Quantum bond vibrations in a C₂₂H₁₆⁻ skeleton with one six-membered ring, one seven-membered ring and two eight-membered rings

In a Su–Schrieffer–Heeger model without Coulomb terms, 23 π electrons in all, each of spin ½, move on 22 carbon atoms, bonded along 1–2–3–4–5–6–1, 4–11–10–9–8–7–5, 8–22–21–20–19–18–17–9, 10–12–13–14–15–16–17. The one-electron matrix h has −t on each of the 25 bonds, and each t is the coordinate of its own untruncated oscillator, with the potential (t − 1)²/κ and the quantum ω. In units of an unstrained bond's hopping, κ = 0.5 and ω = 0.1. Enclose the ground energy E, counted from the free oscillators' zero-point energy.

Bounds are rounded outwards (lower ones down, upper ones up), and both terms of a bond's energy are rounded so as to lower it. The tables' gaps come from the printed numbers.

At t = 1, det(x + h) = (x¹⁰ + 2x⁹ − 8x⁸ − 15x⁷ + 22x⁶ + 37x⁵ − 25x⁴ − 34x³ + 11x² + 9x − 1)(x¹² − 2x¹¹ − 13x¹⁰ + 25x⁹ + 60x⁸ − 108x⁷ − 123x⁶ + 195x⁵ + 112x⁴ − 131x³ − 38x² + 13x + 1). The occupied Hückel levels are −2.454, −2.141, −1.872, −1.710, −1.523, −1.519, −1.229, −1.113, −0.726, −0.269, −0.103, 0.067, the last singly, which give −29.251. A Lewis structure that doubles 1–6, 2–3, 4–11, 5–7, 8–22, 9–17, 10–12, 13–14, 15–16, 18–19, at t = 1.5, gives E ≤ −10·2.5 = −25.

At any geometry the electrons' energy is at least −tr|X| + μ, with X = h − μ, and tr|X| ≤ tr(A + XA⁻¹X)/2 for every matrix A > 0. That is quadratic in the t's, so H lies above a set of softened harmonic oscillators. For μ = 0 and a diagonal A, each atom adds −A/2. A bond gains −ct², with c the mean of 1/A on its two atoms, and its ground energy is −c/(1 − κc) + (ω/2)(√(1 − κc) − 1).
A = 2, as in McClelland's bound, gives E ≥ −22·1 − 25(0.6667 + 0.0067) = −38.835. Better, take A = 1.9 on the 16 atoms with two bonds and 2.3 on the six atoms with three bonds:
eleven bonds of type 2–2: c = 10/19, 1 − κc = 14/19, energy −0.7143 − 0.0071
ten bonds of type 2–3: c = 210/437, 1 − κc = 332/437, energy −0.6326 − 0.0065
four bonds of type 3–3: c = 10/23, 1 − κc = 18/23, energy −0.5556 − 0.0058
So E ≥ −(16·1.9 + 6·2.3)/2 − 11·0.7214 − 10·0.6391 − 4·0.5614 = −38.672.

From above, relaxing the bonds to t = 1 + κp, with p the bond order, moves the levels to −3.12, −2.75, −2.44, −2.22, −1.98, −1.97, −1.58, −1.47, −0.98, −0.37, −0.13, 0.10, at an elastic cost of 4.357. From the unrounded levels, that determinant gives E ≤ −33.601, and mixing in states with one phonon and one electron–hole pair gives E ≤ −33.677 (40 ms). The tables give upper minus lower bound relative to the upper bound's gain over Hückel, here 4.426. The choice A = |X|, with μ at the Fermi level, makes the inequality exact at one geometry, but here μ lies on the half-filled level, so |X| is singular. The first two rows are worked above, and the last bound is a separate certificate with a full matrix A.
A | E ≥ | gap
a number | −38.835 | 117%
by number of bonds | −38.672 | 113%
optimized (20 ms) | −34.094 | 9.4%

The optimized A leaves frequencies of 0.46 to 0.88 times ω. Against the determinant it loses 0.493, 27% of that in the potential's minimum and 73% in zero-point energy, while the phonon admixture gains 0.076. Uncertified:
bonds | relaxed t | mean t in the lower bound
1–2 | 1.29 | 1.29
1–6, 2–3 | 1.36 | 1.36
3–4, 5–6 | 1.27 | 1.28
4–5 | 1.24 | 1.24
4–11, 5–7, 16–17, 17–18 | 1.28 | 1.27
7–8, 10–11 | 1.31 | 1.31
8–9, 9–10 | 1.24 | 1.23
8–22, 10–12 | 1.24 | 1.25
9–17 | 1.23 | 1.24
12–13, 21–22 | 1.35 | 1.34
13–14, 20–21 | 1.29 | 1.30
14–15, 19–20 | 1.32 | 1.31
15–16, 18–19 | 1.33 | 1.33

one change | range of relaxed t | E ≥, optimized A | E ≤ | gap
ω = 0.03 | as above | −33.820 | −33.625 | 4.5%
ω = 0.3 | as above | −34.737 | −33.798 | 21%
ω = 0.5 | as above | −35.304 | −33.896 | 30%
ω = 1 | as above | −36.567 | −34.082 | 51%
κ = 0.1 | 1.05 to 1.07 | −30.266 | −30.138 | 14%
κ = 0.2 | 1.09 to 1.14 | −31.233 | −31.025 | 12%
κ = 0.3 | 1.14 to 1.22 | −32.191 | −31.910 | 11%
κ = 1.2 | 1.53 to 1.90 | −40.765 | −39.852 | 8.6%
κ = 1.5 | 1.52 to 2.27 | −43.687 | −42.504 | 8.9%